Spectral gap of a quantum graph with nine vertices and 16 wires

The wires are CF of length 1; AC, AG, HI of length 2; BC, DE, DF, EI, FH of length 3; AB, AD, BD, BF, EH, FG, GI of length 4. The Hamiltonian is −d²/dx², with ψ continuous and outgoing slopes that add up to zero at each vertex, so λ₁ = 0. Bound the gap λ₂. How far does it rise when two vertices are merged?

Bounds are rounded outwards (lower ones down, upper ones up). Percentages and ratios come from the printed bounds.

No single cut disconnects the graph, so rearrangement compares it with a ring of the same length 50: λ₂ ≥ π²/625 ≥ 0.0157.

From above, take ψ linear on each wire, with A = −6, B = −9, C = −6, D = −2, E = 11, F = −3, G = −1, H = 11, I = 12.

wire | ℓ | ∫ψ′² | ∫ψ | ∫ψ²
AB | 4 | 9/4 | −30 | 228
AC | 2 | 0 | −12 | 72
AD | 4 | 4 | −16 | 208/3
AG | 2 | 25/2 | −7 | 86/3
BC | 3 | 3 | −45/2 | 171
BD | 4 | 49/4 | −22 | 412/3
BF | 4 | 9 | −24 | 156
CF | 1 | 9 | −9/2 | 21
DE | 3 | 169/3 | 27/2 | 103
DF | 3 | 1/3 | −15/2 | 19
EH | 4 | 0 | 44 | 484
EI | 3 | 1/3 | 69/2 | 397
FG | 4 | 1 | −8 | 52/3
FH | 3 | 196/3 | 12 | 97
GI | 4 | 169/4 | 22 | 532/3
HI | 2 | 1/2 | 23 | 794/3
all | 50 | 2617/12 | −9/2 | 7328/3

With its mean removed, λ₂ ≤ (2617/12)/(7328/3 − (−9/2)²/50) = 130850/1465357 ≤ 0.08930.

On all such functions, ∫ψ′² − 0.087∫ψ² has the diagonal (1.152, 0.6483, 1.659, 0.7607, 0.6267, 1.732, 0.71, 0.8223, 0.8223) and the off-diagonals −1.0145 for ℓ = 1, −0.529 for ℓ = 2, −0.3768 for ℓ = 3 and −0.308 for ℓ = 4. Of its pivots 1.15, 0.566, 0.942, 0.145, −0.354, 19.7, 0.838, 0.704, 0.034, one is negative, so these functions' gap exceeds 0.087. The rest of a general ψ vanishes at the vertices, adds its energy without a cross term, and costs at least π²/16. By Cauchy–Schwarz, 1/λ₂ ≤ 1/0.087 + 16/π², so λ₂ ≥ 0.07624. Dividing the wires into equal elements, the same two arguments give:

length | nodes | lower | upper | width/upper | time
1 | 43 | 0.08191 | 0.08261 | 0.85% | 3 ms
1/2 | 93 | 0.08201 | 0.08219 | 0.22% | 8 ms
1/4 | 193 | 0.082034 | 0.082078 | 0.054% | 20 ms
1/8 | 393 | 0.082040 | 0.082052 | 0.015% | 0.1 s

On a wire of length ℓ, a solution of energy k² is fixed by its end values, which allows an exact count. The number of levels below k² is Σ⌊kℓ/π⌋ plus the number of negative Gaussian pivots of the vertex matrix with diagonal Σ cot kℓ and off-diagonals −1/sin kℓ.

Here every kℓ is below π, so only the pivots count.

k | pivots, A to I | count
0.28643 | 4.01, 1.92, 3.22, 0.264, −4.43, 40.6, 2.85, 2.41, 6.4×10⁻⁶ | 1
0.28644 | 4.01, 1.92, 3.22, 0.263, −4.45, 40.5, 2.85, 2.41, −0.00039 | 2

The count alone gives 0.0820421 ≤ λ₂ ≤ 0.0820479, and its lower bound is 5.2 times the first one.

Merging is one constraint, so the new gap lies between λ₂ and λ₃. The same count gives λ₃ ≤ 0.1630, and is repeated for eight of the 36 pairs, starting where the trial ψ differs most.

merged | trial ψ at its vertices | new λ₂ ≥ | new λ₂ ≤ | change of midpoint
B with I | −9, 12 | 0.14289 | 0.14290 | +74%
A with E | −6, 11 | 0.12096 | 0.12097 | +47%
D with I | −2, 12 | 0.10649 | 0.10650 | +30%
G with I | −1, 12 | 0.10543 | 0.10544 | +29%
B with F | −9, −3 | 0.089270 | 0.089271 | +8.8%
A with B | −6, −9 | 0.083653 | 0.083654 | +2.0%
D with F | −2, −3 | 0.082320 | 0.082321 | +0.34%
E with H | 11, 11 | 0.082145 | 0.082146 | +0.12%

Among these, the largest rise is 74%, for B with I.